Density-matrix conditions for a seven-site cluster with 12 bonds in the Hubbard model

The seven sites have one orbital each, and the 12 bonds are 1–2–3–4–5, 6–7, 1–4, 2–4, 2–5, 2–6, 2–7, 4–6 and 4–7. The Hamiltonian is H = −t Σ hᵢⱼ + U Σ nᵢ↑nᵢ↓, where hᵢⱼ = Σσ (c†ᵢσ cⱼσ + h.c.) hops along a bond. Here t = 1 and U = 2, so energies are in units of t.

We bound E₀, the lowest energy of this finite lattice model with five electrons and any spin, by minimizing ⟨H⟩ under conditions that every two-electron density matrix obeys. The dual solutions are verified in interval arithmetic.

Bounds are rounded outwards (lower ones down, upper ones up). Gaps, gains and their percentages come from the printed numbers.

The one-electron levels are −3.910, −0.609, 0 (twice), 1 (twice) and 2.519, so five free electrons leave an open shell, with one in the two orbitals at 0. The best determinant found gives E₀ ≤ −7.6680 and a Lanczos vector of spin 1/2 over 735 determinants gives E₀ ≤ −7.8716, a correlation energy of 0.2036.

Averaged over spin rotations and the 24 permutations of the sites that preserve H, the one- and two-electron density matrices have 107 distinct entries, which fix ⟨H⟩ and are tied by ⟨Σnᵢ⟩ = 5 and ⟨c†c(Σnᵢ − 5)⟩ = 0. Condition D asks for ⟨A†A⟩ ≥ 0 for every combination A of products cc, which gives blocks of 28 singlet and 21 triplet pairs. Alone, it lets all 10 electron pairs take the ground state of two electrons with the one-body terms divided by 4. That energy is at least −1.7402 for a singlet and −1.1298 for a triplet, so E₀ ≥ 10×(−1.7402) = −17.4020. This puts 4.82 electrons in one orbital.

Q does the same for c†c†, and G for c†c less a constant, with 49 charge and 49 spin operators. T1 and T2 ask for ⟨A†A + AA†⟩ ≥ 0 with A made of ccc or of c†cc, in which three-electron terms cancel; T2 has 343 spin-½ and 147 spin-3/2 operators. Symmetry splits the blocks further.

conditions | largest block | seconds | E₀ ≥ | gap/correlation energy
DQ | 13 | 0.06 | −8.247 | 184%
DG | 19 | 0.08 | −7.9591 | 43%
DQG | 19 | 0.09 | −7.9534 | 40%
DQG + T1 | 32 | 0.2 | −7.9360 | 32%
DQG + T2 terms within a bond | 28 | 0.1 | −7.9524 | 40%
DQG + T2 terms on any two sites | 49 | 0.2 | −7.9510 | 39%
DQG + T1 + T2 | 100 | 0.8 | −7.8985 | 13%
DQG at Sᶻ = ½, without the spin average | 37 | 0.3 | −7.9090 | 18%

The optima found violate the missing conditions by these lowest eigenvalues, for A with a unit vector of coefficients over distinct products of spin orbitals.

optimum | Q (singlet, triplet) | G (charge, spin) | T1 (spin ½, 3/2) | T2 (spin ½, 3/2)
D | −1.5, −1.5 | −0.52, −7.2 | −1.5, −1.5 | −7.2, −7.2
DQ | imposed | −0.086, −0.13 | −0.057, −0.064 | −0.16, −0.17
DG | −0.018, ≥ 0 | imposed | −0.021, −0.034 | −0.023, −0.022
DQG | imposed | imposed | −0.0053, −0.039 | −0.011, −0.031
DQG + T1 | imposed | imposed | imposed | −0.0068, −0.0089

A most violated T2 operator at the DQG optimum has 0%, 13% and 87% of its weight on one, two and three sites. Of the 0.0549 that T1 and T2 gain together, T1 alone brings 32% and T2 within bonds 2%. Taking one block out of DQG lowers its unrounded bound by 0.233 for D's singlets, 0.110 for G's spin block, 0.013 for G's charge block and 0.006 for Q's singlets, and by under 0.001 for D's triplets or Q's triplets. Some of the uncertified optimal moments compare with the symmetry-averaged trial state's as follows.

moment | DQ | DQG | all five | trial state
⟨n₁⟩ | 0.728 | 0.762 | 0.773 | 0.776
⟨n₂⟩ | 0.575 | 0.560 | 0.556 | 0.555
⟨n₆⟩ | 0.832 | 0.796 | 0.784 | 0.782
⟨n₁↑n₁↓⟩ | 0.013 | 0.026 | 0.030 | 0.033
⟨n₂↑n₂↓⟩ | 0.021 | 0.050 | 0.057 | 0.059
⟨n₆↑n₆↓⟩ | 0.062 | 0.092 | 0.093 | 0.095
⟨h₁₂⟩ | 0.650 | 0.637 | 0.638 | 0.636
⟨h₂₄⟩ | 1.079 | 1.087 | 1.095 | 1.097
⟨h₂₆⟩ | 0.542 | 0.573 | 0.574 | 0.577
⟨h₆₇⟩ | 1.512 | 1.472 | 1.462 | 1.463
⟨S₁·S₂⟩ | −0.075 | −0.049 | −0.047 | −0.044
⟨S₂·S₄⟩ | −0.223 | −0.148 | −0.135 | −0.133
⟨S₂·S₆⟩ | −0.043 | −0.036 | −0.034 | −0.034
⟨S₆·S₇⟩ | −0.489 | −0.329 | −0.316 | −0.313
natural occupation 2 | 1.872 | 1.753 | 1.713 | 1.706
natural occupation 3 | 0.517 | 0.594 | 0.622 | 0.628
natural occupation 4 | 0.517 | 0.594 | 0.622 | 0.628

As U varies, the first three rungs give these lower bounds.

U | best determinant | trial spin | E₀ ≤ | DQ | DG | DQG | last gap/correlation energy
−4 | −13.550 | 1/2 | −14.148 | −41.951 | −15.359 | −15.332 | 198%
1 | −8.262 | 1/2 | −8.349 | −8.514 | −8.389 | −8.386 | 43%
2 | −7.6680 | 1/2 | −7.8716 | −8.247 | −7.9591 | −7.9534 | 40%
4 | −6.837 | 1/2 | −7.232 | −7.963 | −7.452 | −7.425 | 49%
8 | −5.570 | 1/2 | −6.525 | −7.732 | −6.987 | −6.946 | 44%
16 | −4.436 | 1/2 | −5.915 | −7.586 | −6.630 | −6.580 | 45%